The order of the levels of the smeared Cornell potential for bottomonium

In the continuum in three dimensions, H = −0.2∇² + V(r), in GeV and GeV⁻¹, for two quarks of mass 5, with V(r) = −0.6 erf(2r)/r + 0.18r. A level's label starts with its number of radial nodes plus one. In what order do the lowest levels come, and how short a proof does each step have?

Bounds are rounded outwards (lower ones down, upper ones up), and each staircase's heights away from the curve that it bounds, sometimes with an extra margin. Gaps between levels come from the printed numbers.

At a fixed energy ε, the reduced radial function obeys w″ = Qw, with Q = ℓ(ℓ + 1)/r² + 5(V − ε). By Sturm's theorem its zeros count the sector's levels below ε, and raising Q can only remove zeros. So a staircase above Q can prove that one level is below ε, and a staircase below Q that the next is above. The table lists consecutive levels from a validated integration, with the running number of states, not counting spin. It then gives the uncertified kinetic energy, the gap to the next level, between the middles of their intervals and relative to the lower one's kinetic energy, a separating ε, and the fewest steps found for the two staircases, with at most 60 each and round radii.

level | E between | states | ⟨T⟩ | gap | ε | steps
1s | −0.1195 and −0.1194 | 1 | 0.339 | 120% | 0.1 | 5 + 2
1p | 0.2888 and 0.2889 | 4 | 0.347 | 42% | 0.36 | 11 + 11
2s | 0.4351 and 0.4352 | 5 | 0.352 | 32% | 0.49 | 16 + 5
1d | 0.5485 and 0.5486 | 10 | 0.359 | 30% | 0.6 | 12 + 12
2p | 0.6567 and 0.6568 | 13 | 0.394 | 23% | 0.72 | 15 + 11
1f | 0.7467 and 0.7468 | 20 | 0.386 | 7.8% | – | none found
3s | 0.7770 and 0.7771 | 21 | 0.415 | 17% | 0.81 | 39 + 17
2d | 0.8470 and 0.8471 | 26 | 0.424 | 16% | 0.89 | 19 + 10
1g | 0.9150 and 0.9151 | 35 | 0.420 | – | – | –

Two of these pairs of staircases are written out below. On a step of height ±k², let a be k times its length. Then y = w′/w becomes k(y + k tanh a)/(k + y tanh a) for +k², and k(y − k tan a)/(k + y tan a) for −k². w starts at zero, and the last step adds a zero if it's entered with y < −k. A wall is an infinitely high step, which starts w at zero or ends the count. Each row gives the radius where a step ends, its height (proved in interval arithmetic), a, the new y and the zeros so far. The proof itself uses unrounded a and y.

For 1p < 0.36, Q = 2/r² − 1.8 + 0.9r − 3 erf(2r)/r, and a staircase above Q must give at least one zero:
r | height | a | y | zeros
0.22 | wall | – | ∞ | 0
0.41 | 33.37 | 1.098 | 7.224 | 0
0.59 | 4.96 | 0.4009 | 3.612 | 0
0.79 | −0.12 | 0.06928 | 2.082 | 0
1.5 | −1.56 | 0.8868 | 0.1806 | 0
1.85 | −1.17 | 0.3786 | −0.2341 | 0
2.2 | −0.77 | 0.3071 | −0.5598 | 0
2.65 | −0.26 | 0.2295 | −0.9130 | 0
3.2 | 0.34 | 0.3207 | −1.423 | 0
4.5 | 1.69 | 1.690 | 9.146 | 1
∞ | wall | – | – | 1

For 2s > 0.36, Q = 0.9(r − 2) − 3 erf(2r)/r, and a staircase below Q must give at most one zero:
r | height | a | y | zeros
0.41 | −8.58 | 1.201 | 1.136 | 0
0.65 | −6.95 | 0.6327 | −0.6061 | 0
1.4 | −5.53 | 1.764 | 4.929 | 1
1.75 | −2.69 | 0.5740 | 1.314 | 1
2.05 | −1.94 | 0.4179 | 0.4904 | 1
2.35 | −1.42 | 0.3575 | 0.03922 | 1
2.65 | −0.97 | 0.2955 | −0.2574 | 1
3 | −0.55 | 0.2596 | −0.5005 | 1
3.5 | −0.11 | 0.1658 | −0.7439 | 1
4.5 | 0.49 | 0.7000 | −0.8970 | 1
∞ | 1.58 | – | k ≈ 1.257 | 1

For 1d < 0.6, Q = 6/r² − 3 + 0.9r − 3 erf(2r)/r, and a staircase above Q must give at least one zero:
r | height | a | y | zeros
0.51 | wall | – | ∞ | 0
0.81 | 15.53 | 1.182 | 4.759 | 0
1.05 | 3.26 | 0.4333 | 2.648 | 0
1.3 | 0.54 | 0.1837 | 1.681 | 0
1.55 | −0.58 | 0.1904 | 1.076 | 0
2.4 | −1.04 | 0.8668 | −0.05563 | 0
2.75 | −0.82 | 0.3169 | −0.3599 | 0
3.1 | −0.55 | 0.2596 | −0.6392 | 0
3.6 | −0.13 | 0.1803 | −1.041 | 0
4.2 | 0.41 | 0.3842 | −1.996 | 0
6 | 2.07 | 2.590 | 1.542 | 1
∞ | wall | – | – | 1

For 2p > 0.6, Q = 2/r² − 3 + 0.9r − 3 erf(2r)/r, and a staircase below Q must give at most one zero:
r | height | a | y | zeros
0.34 | 8.74 | 1.005 | 3.871 | 0
0.56 | −0.87 | 0.2052 | 1.973 | 0
2.15 | −3.1 | 2.799 | 4.326 | 1
2.55 | −2.03 | 0.5699 | 1.159 | 1
2.85 | −1.58 | 0.3771 | 0.4840 | 1
3.1 | −1.25 | 0.2795 | 0.1451 | 1
3.4 | −0.97 | 0.2955 | −0.1480 | 1
3.7 | −0.65 | 0.2419 | −0.3634 | 1
4.1 | −0.34 | 0.2332 | −0.5891 | 1
4.6 | 0.07 | 0.1323 | −0.7839 | 1
5.8 | 0.58 | 0.9139 | −0.9120 | 1
∞ | 1.76 | – | k ≈ 1.327 | 1